Proving the ground-state spin of a six-site cluster with eight bonds as a hopping varies

The six sites have one orbital each, and the eight bonds are 1–2–3–4, 5–6, 1–3, 1–4, 1–5 and 2–4. The Hamiltonian is H = −t Σ hᵢⱼ + U Σ nᵢ↑nᵢ↓, where hᵢⱼ = Σσ (c†ᵢσ cⱼσ + h.c.) hops along a bond. Here t = −1 and U = 6, so energies are in units of |t|.

Let H(λ) be this Hamiltonian with the hopping on 2–3 multiplied by λ. E(S) is the finite model's lowest energy with five electrons and total spin S. Which spin is lowest at each point of 0.2 ≤ λ ≤ 2.4?

Lower bounds are rounded down, intervals where the spin is proved are rounded inwards, and those that contain a crossing outwards. Percentages come from the printed intervals.

Values on a grid prove nothing in between, but each E is a minimum of functions linear in λ, and so is concave. It therefore lies above the chord through any two lower bounds, between their points, and below the straight line ⟨H(λ)⟩ of any one trial state, whose slope is that state's hopping energy on the scaled bonds per unit λ. The lower bounds below come from verified Cholesky factorizations (the numbers of multiplets are 210 for S = 1/2 and 84 for S = 3/2; 0.2 s in all), and the lines from the lowest state at each point, rounded upwards.

λ | E(1/2) ≥ | line above E(1/2) | E(3/2) ≥ | line above E(3/2) | other spins ≥
0.2 | −3.6918 | −3.8301 + 0.692λ | −3.6694 | −3.602 − 0.3364λ | −2.7736
0.25 | −3.6583 | −3.8197 + 0.646λ | −3.6864 | −3.6005 − 0.343λ | −2.7913
1 | −3.7000 | −3.2346 − 0.4652λ | −3.9830 | −3.5337 − 0.4491λ | −3.0966
1.6 | −4.0974 | −2.1159 − 1.2383λ | −4.2786 | −3.4206 − 0.5362λ | −3.3954
1.835 | −4.4082 | −1.844 − 1.3973λ | −4.4086 | −3.3639 − 0.5692λ | −3.5257
1.85 | −4.4293 | −1.8286 − 1.4057λ | −4.4171 | −3.36 − 0.5713λ | −3.5343
2.4 | −5.2684 | −1.3791 − 1.6205λ | −4.7516 | −3.207 − 0.6435λ | −3.8678

The lines above E(3/2) from λ = 0.25 and 1 meet at λ ≈ 0.6296, at a height of −3.8165. The nearest rival chord, under E(1/2), is at −3.6794 there and clears both ends too, so S = 3/2 on that whole interval. Between λ = 0.2 and 0.25, the chord under E(3/2) minus the line −3.8301 + 0.692λ above E(1/2) goes from 0.0223 to −0.0293, which gives S = 1/2 from 0.2 up to 0.2216. Between λ = 1 and 0.25, the chord under E(1/2) minus the line −3.5337 − 0.4491λ above E(3/2) goes from 0.2828 to −0.012325, which gives S = 3/2 from 1 down to 0.282. The points were chosen one at a time, each near the middle of a long stretch that was still open. Using every interval's chords and the lines from its two ends, they decide this much:

point added | proved | share of the range left open
0.2 and 2.4 | S = 1/2 on (0.2, 0.21) and (1.95, 2.4) | 79%
1 | S = 1/2 on (0.2, 0.22) and (1.92, 2.4); S = 3/2 on (0.27, 1.42) | 25%
1.6 | S = 1/2 on (0.2, 0.22) and (1.89, 2.4); S = 3/2 on (0.27, 1.79) | 6.8%
1.85 | S = 1/2 on (0.2, 0.22) and (1.84, 2.4); S = 3/2 on (0.27, 1.83) | 2.7%
0.25 | S = 1/2 on (0.2, 0.2216) and (1.8359, 2.4); S = 3/2 on (0.2224, 1.8336) | 0.14%
1.835 | S = 1/2 on (0.2, 0.2216) and (1.8357, 2.4); S = 3/2 on (0.2224, 1.8352) | 0.059%

The doublet and the quartet cross somewhere in 0.2216 ≤ λ ≤ 0.2224. At λ = 0.2 their lines' slopes are 0.692 and −0.3364, so raising λ favours the quartet. The quartet and the doublet cross somewhere in 1.8352 ≤ λ ≤ 1.8357. At λ = 1.835 their lines' slopes are −0.5692 and −1.3973, so raising λ favours the doublet.